Bosons at fillings 1/2, 2 and 6 of the lowest Landau level, with V₀ = 1, V₂ = 0.5, V₄ = 1 and V₆ = 0.2

Spinless bosons on the infinite plane are confined to the lowest Landau level, with ν particles per flux quantum. A pair with relative angular momentum m costs Vₘ, with V₀ = 1, V₂ = 0.5, V₄ = 1 and V₆ = 0.2, and all others zero. We bound e, the least energy per particle, in this projected model.

Bounds are rounded outwards: lower ones down, and upper ones (the trial states' energies) up. Gaps and percentages come from the printed numbers.

The guiding centres Rⱼ have a structure factor s = ⟨|Σⱼ exp(ik·Rⱼ)|²⟩/N ≥ 0, averaged over angles and without the mean density's peak. Write x = k² and [f] = ∫s f exp(−x/2) dx. A particle has on average aₘ = 2ν − 2(−1)ᵐ + [Lₘ] ≥ 0 partners of relative angular momentum m, with Laguerre's Lₘ(x). The statistics make aₘ = 0 for odd m. With U = L₀ + 0.5L₂ + L₄ + 0.2L₆ = 27/10 − (31/5)x + (19/4)x² − (4/3)x³ + (1/6)x⁴ − (1/100)x⁵ + (1/3600)x⁶, e = ½ΣVₘaₘ = 2.7ν − 2.7 + [U]/2. Since s ≥ 0, any W ≤ U has [W] ≤ [U]. A certificate is a W whose moment the constraints bound from below. Interval arithmetic proves each inequality for all x > 0.

ν = 1/2.
W = −0.6L₁ − 0.33L₃ + 0.74L₄ − 0.15L₅ + 0.11L₆ = −0.23 − 1.28x + 3.6x²/2 − 3.33x³/6 + 1.64x⁴/24 − 0.51x⁵/120 + 0.11x⁶/720 ≤ U

x | 0.5 | 1 | 1.6 | 4 | 6.2 | 10 | 15.2
U | 0.631 | 0.074 | 0.471 | 2.131 | −0.484 | 26.81 | 532
W | −0.485 | −0.201 | 0.463 | 1.697 | −0.532 | 23.08 | 531

So [W] = 3.86 + 0.46ν + 0.74a₄ + 0.11a₆, and e ≥ −1.35 + 2.045 = 0.695.

ν = 2.
W = −0.46L₁ − 0.4L₃ + 0.61L₄ − 0.21L₅ = −0.46 + 0.27x + 0.36x²/2 + 0.06x³/6 − 0.44x⁴/24 + 0.21x⁵/120 ≤ U

x | 0.5 | 1.3 | 2 | 4 | 6.1 | 10 | 13.7
U | 0.631 | 0.178 | 0.998 | 2.131 | −0.398 | 26.81 | 263
W | −0.280 | 0.171 | 0.643 | 1.239 | −0.449 | 21.91 | 261

So [W] = 3.36 + 0.92ν + 0.61a₄, and e ≥ 2.7 + 2.6 = 5.3.

ν = 6.
W = −0.4L₁ − 0.4L₃ + 0.6L₄ − 0.2L₅ = −0.4 + 0.2x + 0.4x²/2 − 0.4x⁴/24 + 0.2x⁵/120 ≤ U

x | 0.5 | 1.3 | 2 | 4 | 6.1 | 10 | 14
U | 0.631 | 0.178 | 0.998 | 2.131 | −0.398 | 26.81 | 304
W | −0.251 | 0.157 | 0.587 | 1.040 | −0.738 | 21.60 | 298

So [W] = 3.2 + 0.8ν + 0.6a₄, and e ≥ 13.5 + 4 = 17.5.

From above, a condensate with one vortex in each cell of area 2π has e = νΣU(G²) exp(−G²/2), over all reciprocal vectors. The triangular lattice's first shells, of six each, have G² = 4π/√3 times 1, 3 and 4, where U = −0.1691, 6460 and 49550. The table sums all shells, unrounded. Laughlin's 1/p state has aₘ = 0 for m < p, so its energy is at most the largest that the constraints then allow.

State | ν = 1/2 | ν = 2 | ν = 6
triangular vortex lattice | 1.78 | 7.10 | 21.30
square vortex lattice | 2.03 | 8.10 | 24.28
Laughlin fluid | 2.99 (1/2) | – | –
domains of Laughlin's 1/2 and a vortex lattice | – | 7.81 (lattice at ν = 9/4) | –

Optimized lower bounds follow, first from the pair constraints up to a given m, and last with one group of them left out.

Constraints | ν = 1/2 | ν = 2 | ν = 6 | Time
m ≤ 6 | 0.71 | 5.34 | 18.05 | 0.03 s
m ≤ 7 | 0.71 | 5.34 | 18.05 | 0.03 s
m ≤ 11 | 0.85 | 5.77 | 19.04 | 0.05 s
m ≤ 15 | 0.85 | 5.78 | 19.09 | 0.06 s
m ≤ 19 | 0.85 | 5.79 | 19.11 | 0.08 s
m ≤ 19 without the statistics' zeros | 0 | 2.60 | 13.03 | –
m ≤ 19 without aₘ ≥ 0 | −0.76 | 3.88 | 16.26 | –

With gaps relative to the best trial energy:
At ν = 1/2, 0.85 ≤ e ≤ 1.78 (52%).
At ν = 2, 5.79 ≤ e ≤ 7.10 (18%).
At ν = 6, 19.11 ≤ e ≤ 21.30 (10%).

The first amplitudes at the relaxations' optima are uncertified, and 0 means under 0.0005.

m | 0 | 2 | 4 | 6
ν = 1/2: aₘ with pair constraints | 1.14 | 1.15 | 0 | 0
in the best trial state | 1.16 | 3.07 | 0 | 4.29
ν = 2: aₘ with pair constraints | 8.21 | 5.66 | 0 | 2.71
in the best trial state | 4.64 | 12.26 | 0 | 17.14
ν = 6: aₘ with pair constraints | 28.15 | 13.79 | 0 | 15.97
in the best trial state | 13.92 | 36.79 | 0 | 51.43